Casimir bounds for Ni₉ as a 9-site fragment of the triangular lattice

All 9 sites are Ni²⁺ (s = 1). H = Σ J Sᵢ·Sⱼ over 14 bonds (model values, cm⁻¹):
J = 8 on 1–3, 2–4, 3–4, 3–5, 3–6, 4–6, 4–7, 5–6, 5–8, 6–7, 6–8, 6–9, 7–9, 8–9
Bound E₀, the lowest of its 19,683 energies, by splitting H into solvable pieces.

Bounds are rounded outwards (lower ones down, upper ones up). Gaps, the slack and its shares come from the printed numbers.

If H is a sum of pieces, E₀ is at least the sum of their lowest eigenvalues. S(A) sums the spins on the sites A, so S(A)² = Σ s(s+1) + 2Σ Sᵢ·Sⱼ. Two such spins of sizes a and b, coupled to c (written a ⊗ b → c), have S(A)·S(B) = [c(c+1) − a(a+1) − b(b+1)]/2. Images are under (1 2)(3 4)(5 7)(8 9).

Minimizing each bond, E₀ ≥ −14×8×1×(1 + 1) = −224. That would need S₆·S(3,4,5,7,8,9) = −6×2 = −12, below its minimum −7.

A star is a site with some of its neighbours. A linear program shares the couplings among stars:
  4 S₆·S(3,4,5,7,8,9) ≥ −4×1×(6 + 1) = −28
  4 S₃·S(1,4,5,6) ≥ −4×1×(4 + 1) = −20; likewise S₄·S(2,3,6,7)
  4 S₈·S(5,6,9) ≥ −4×1×(3 + 1) = −16; likewise S₉·S(6,7,8)
  4 S₃·S(1,5) ≥ −4×1×(2 + 1) = −12; likewise S₄·S(2,7)
  4 S₅·S(6,8) ≥ −4×1×(2 + 1) = −12; likewise S₇·S(6,9)
Pairs in several pieces get their full J: 2×4 = 8 on 1–3, 3–4, 3–5, 3–6, 5–6, 5–8, 6–8, 8–9 (and pairs equivalent by symmetry). So E₀ ≥ −28 − 2×20 − 2×16 − 2×12 − 2×12 = −148. No weights do better: ⟨Sᵢ·Sⱼ⟩ = −2 on 1–3, 2–4; −1 on 3–4, 3–5, 3–6, 4–6, 4–7, 6–8, 6–9; −1.5 on 5–6, 5–8, 6–7, 7–9, 8–9 obeys all such inequalities at this energy. But it makes S(5,6,8)² = 6 + 2×(−2×1.5 − 1) = −2, below its minimum 0.

Adding triangles:
  4 S₃·S(1,4,5,6) ≥ −4×1×(4 + 1) = −20; likewise S₄·S(2,3,6,7)
  (4/3) S₃·S(1,5,6) ≥ −(4/3)×1×(3 + 1) = −16/3; likewise S₄·S(2,6,7)
  (4/3) S(3,5,6)² ≥ 0; likewise S(4,6,7)²
  (8/3) S(5,6,8)² ≥ 0; likewise S(6,7,9)²
  (4/3) S(6,8,9)² ≥ 0
  (8/3) S₈·S(5,9) ≥ −(8/3)×1×(2 + 1) = −8; likewise S₉·S(7,8)
  (8/3) S₁·S₃ ≥ −(8/3)×1×(1 + 1) = −16/3; likewise S₂·S₄
Pairs in several pieces get their full J: 4 + 8/3 + 4/3 = 8 on 1–3, 3–5, 3–6; 2×4 = 8 on 3–4; 16/3 + 8/3 = 8 on 5–6, 5–8, 6–8; 3×8/3 = 8 on 8–9 (and pairs equivalent by symmetry). Subtract the squares' s(s+1) terms, 28×2 = 56. So E₀ ≥ −2×20 − 2×16/3 − 2×8 − 2×16/3 − 56 = −400/3. Bicliques such as S(3,6)·S(4,5) gain nothing.

S(A)², S(B)² and S(A)·S(B) commute, so mixed pieces are solvable too, bonded or not:
  4 S₃·S(1,4,5,6) + (2/3) S(1,4,5,6)² is least at 1 ⊗ 3 → 2: 4×(−4) + (2/3)×12 = −8 [2 images]
  −(4/3) S₁·S(4,5,6) + (1/3) S(4,5,6)² is least at 1 ⊗ 2 → 3: −(4/3)×2 + (1/3)×6 = −2/3 [2 images]
  4 S₅·S(3,6,8) + S(3,6,8)² is least at 1 ⊗ 2 → 1: 4×(−3) + 6 = −6 [2 images]
  4 S₈·S(5,6,9) + S(5,6,9)² is least at 1 ⊗ 2 → 1: 4×(−3) + 6 = −6 [2 images]
  4 S₁·S₃ ≥ −4×1×(1 + 1) = −8; likewise S₂·S₄
  −2 S₃·S₇ ≥ −2×1×1 = −2; likewise S₄·S₅
  −2 S₃·S₈ ≥ −2×1×1 = −2; likewise S₄·S₉
  −2 S₅·S₉ ≥ −2×1×1 = −2; likewise S₇·S₈
Pairs in several pieces get their full J: 2×4 = 8 on 1–3, 3–4, 3–5, 5–8, 8–9; 4/3 − 4/3 = 0 on 1–4, 1–5, 1–6; 4 + 2 + 4/3 + 2/3 = 8 on 3–6, 5–6; 4/3 + 2/3 − 2 = 0 on 3–7; 2 − 2 = 0 on 3–8, 5–9; 4 + 2×2 = 8 on 6–8 (and pairs equivalent by symmetry). Subtract the squares' s(s+1) terms, (58/3)×2 = 116/3. So E₀ ≥ −2×8 − 2×2/3 − 2×6 − 2×6 − 2×8 − 2×2 − 2×2 − 2×2 − 116/3 = −108.

Any state's mean energy bounds E₀ from above. A collinear state with 2, 3, 7, 8 down frustrates 4–6, 5–6, 6–9 and gives −11×8 + 3×8 = −64. In a coupled state Sᵢ acts as gᵢS(A) (projection theorem), with g = 1 at first. Joining A to B adds the energy K times the product S(A)·S(B), where K = Σ J gᵢgⱼ over the bonds between them:
  Align S(1,4) to 2: g = 1/2.
  Align S(2,3,7) to 3: g = 1/3.
  Align S(5,9) to 2: g = 1/2.
  S(5,9) with S₆, 2 ⊗ 1 → 2: product (6 − 6 − 2)/2 = −1, K = 2×8×(1/2) = 8, energy −8; g scales by (6 − 1)/6 = 5/6 and 1/6.
  S(5,6,9) with S₈, 2 ⊗ 1 → 1: product (2 − 6 − 2)/2 = −3, K = 2×8×(5/12) + 8×(1/6) = 8, energy −24; g scales by (6 − 3)/2 = 3/2 and −1/2.
  S(2,3,7) with S(5,6,8,9), 3 ⊗ 1 → 2: product (6 − 12 − 2)/2 = −4, K = 2×8×(1/3)×(5/8) + 2×8×(1/4)×(1/3) = 14/3, energy −56/3; g scales by (12 − 4)/6 = 4/3 and −1/3.
  S(1,4) with S(2,3,5…9), 2 ⊗ 2 → 0: product (0 − 6 − 6)/2 = −6, K = 4×8×(4/9)×(1/2) + 8×(−1/12)×(1/2) = 61/9, energy −122/3.
So E₀ ≤ −8 − 24 − 56/3 − 122/3 = −274/3, with S = 0.

method | certified E₀ | relative gap to −98.101
14 bonds | ≥ −224.000 | 128%
+ 95 stars | ≥ −148.000 | 51%
+ 6 triangles | ≥ −133.334 | 36%
+ 6 bicliques | ≥ −133.334 | 36%
16 pieces as above | ≥ −108.000 | 10%
best mixed pieces found (0.2 s) | ≥ −107.001 | 9.1%
SDP, ⟨O†O⟩ ≥ 0 for O linear in the spins (20 moments, <0.1 s) | ≥ −140.001 | 43%
SDP, O quadratic (366 moments, 0.2 s) | ≥ −99.431 | 1.4%
collinear | ≤ −64.000 | 35%
coupled | ≤ −91.333 | 6.9%
diagonalization (blocks ≤ 750, 0.5 s) | −98.102 to −98.101 | 0

Uncertified ⟨Sᵢ·Sⱼ⟩, averaged over images, in the ground state (coupled state in brackets): −1.542 (−1.333) on 1–3, −0.932 (−1.333) on 3–4, −1.013 (−1.083) on 3–5, −0.346 (−0.042) on 3–6, −0.514 (−0.417) on 5–6, −1.250 (−1.042) on 5–8, −0.385 (−0.500) on 6–8, −1.230 (−1.250) on 8–9. The last split's slack, −98.101 + 108 = 9.899, divides among its pieces by how far their means in that state (from unrounded correlations) exceed their minima:
piece | mean | minimum | share with images
4 S₁·S₃ | −6.17 | −8 | 37%
4 S₅·S(3,6,8) + S(3,6,8)² | −4.95 | −6 | 21%
4 S₈·S(5,6,9) + S(5,6,9)² | −5.47 | −6 | 11%
4 S₃·S(1,4,5,6) + (2/3) S(1,4,5,6)² | −7.59 | −8 | 8%
−2 S₃·S₈ | −1.63 | −2 | 7%
−2 S₃·S₇ | −1.65 | −2 | 7%
−2 S₅·S₉ | −1.79 | −2 | 4%
−(4/3) S₁·S(4,5,6) + (1/3) S(4,5,6)² | −0.48 | −2/3 | 4%
Rounding makes the shares total 99%.

Diagonalization finds S = 0 for the ground state. It puts other total spins, led by 1, above −95.768, so at least 2.333 cm⁻¹ higher.